Saturation field of competing exchange on the Shastry–Sutherland lattice with centred squares, J = (−1, 1, 0.4)

Spins 1/2 sit on the infinite Shastry–Sutherland lattice with centred squares. Its 2D cell has six sites (A1 to A4, B1, B2), and A2(0,−1) is A2 shifted by (0,−1) cells. Each cell's 18 bonds form three symmetry classes:
class 1, J₁ = −1: A1–A2, A1–A2(0,−1), A1–A3, A1–A3(−1,0), A2–A4, A2–A4(−1,0), A3–A4, A3–A4(0,−1) (making a connected net)
class 2, J₂ = 1: A1–A4(−1,0), A2–A3(0,1) (making dimers)
class 3, J₃ = 0.4: A1–B1, A1–B2, A2–B1(0,1), A2–B2, A3–B1(1,0), A3–B2, A4–B1(1,1), A4–B2 (spokes, making a connected net)
H = Σ J Sᵢ·Sⱼ − h Σ Sᶻᵢ counts each bond once, with ħ = 1. Bound h*, the least h at which the fully polarized state is a ground state.

Bounds are rounded outwards (lower ones down, upper ones up), and a tiny safety margin can shift even round values. Gaps come from the printed bounds.

Let p₁, p₂, p₃ average the singlet projector Π = 1/4 − S·S by class, and n average ν = 1/2 − Sᶻ. A cell's energy exceeds the polarized state's by 8p₁ − 2p₂ − 3.2 p₃ + 6hn. Since 0 ≤ Πᵢⱼ ≤ νᵢ + νⱼ, and the antiferromagnetic couplings sum to 1.8 at A1 and 1.6 at B1, h* ≤ 1.8.

Give a magnon, or one flipped spin, the amplitudes u = −1, −1, −1, −1, 2, 2 on A1, A2, A3, A4, B1, B2 in every cell. A bond's Π is then (Δu)²/2, and by class Σ(Δu)² is 0, 0 and 8 × 3² = 72. So h* ≥ (0.4 × 72)/(2 × 12) = 6/5 = 1.2.

A search for compact bound states of two, three or four magnons found none that beats one magnon.

Spread the coefficients of 8p₁ − 2p₂ − 3.2 p₃ + 6hn over a cluster to make an operator W, perhaps with added terms whose weights cancel over equivalent places. If W ≥ 0, then summing its symmetry copies shows that no state lies below the polarized one, so h* ≤ h. Here is one of 12 clusters tried with tuned weights, the best trade-off of bound and simplicity in its size range:
I, A1 with four of its seven neighbours: A1, A3, A2(0,−1), B1, B2
The table has the best h at which a search by Newton's method certified each, to 0.001, with the number of free weights in brackets.
cluster | sites | equal weights | tuned weights | added pair terms | added three-site terms | gap relative to 1.200 | seconds
I | 5 | 1.212 | 1.201 (2) | 1.201 (4) | none free | 0.083% | 0.2

At h = 1.21, number the sites of I from 1 to 5 and share out these weights evenly:
Π, class 1, total 8: 8 over 1–2, 1–3
Π, class 2, total −2: −2 over 2–3
Π, class 3, total −3.2: −1.2 over 1–4, 1–5; −2 over 2–5, 3–4
ν, A sites, total 4.84: 1.84 over 1; 3 over 2, 3
ν, B sites, total 2.42: 2.42 over 4, 5
With 1 to 5 flipped spins, W's lowest levels are 0.011, 0.19, 2.1, 4.5, 7.3. Interval Cholesky factorization proves W ≥ 0.010 outside the polarized state, where it vanishes, so h* ≤ 1.21. The table's 1.201 comes from a separate certificate at that h, with the weights tuned to seven decimals.

The best upper bound is the table's entry for I with tuned weights, whose certificate isn't printed. So 1.200 ≤ h* ≤ 1.201. The two sides are only 0.001 apart.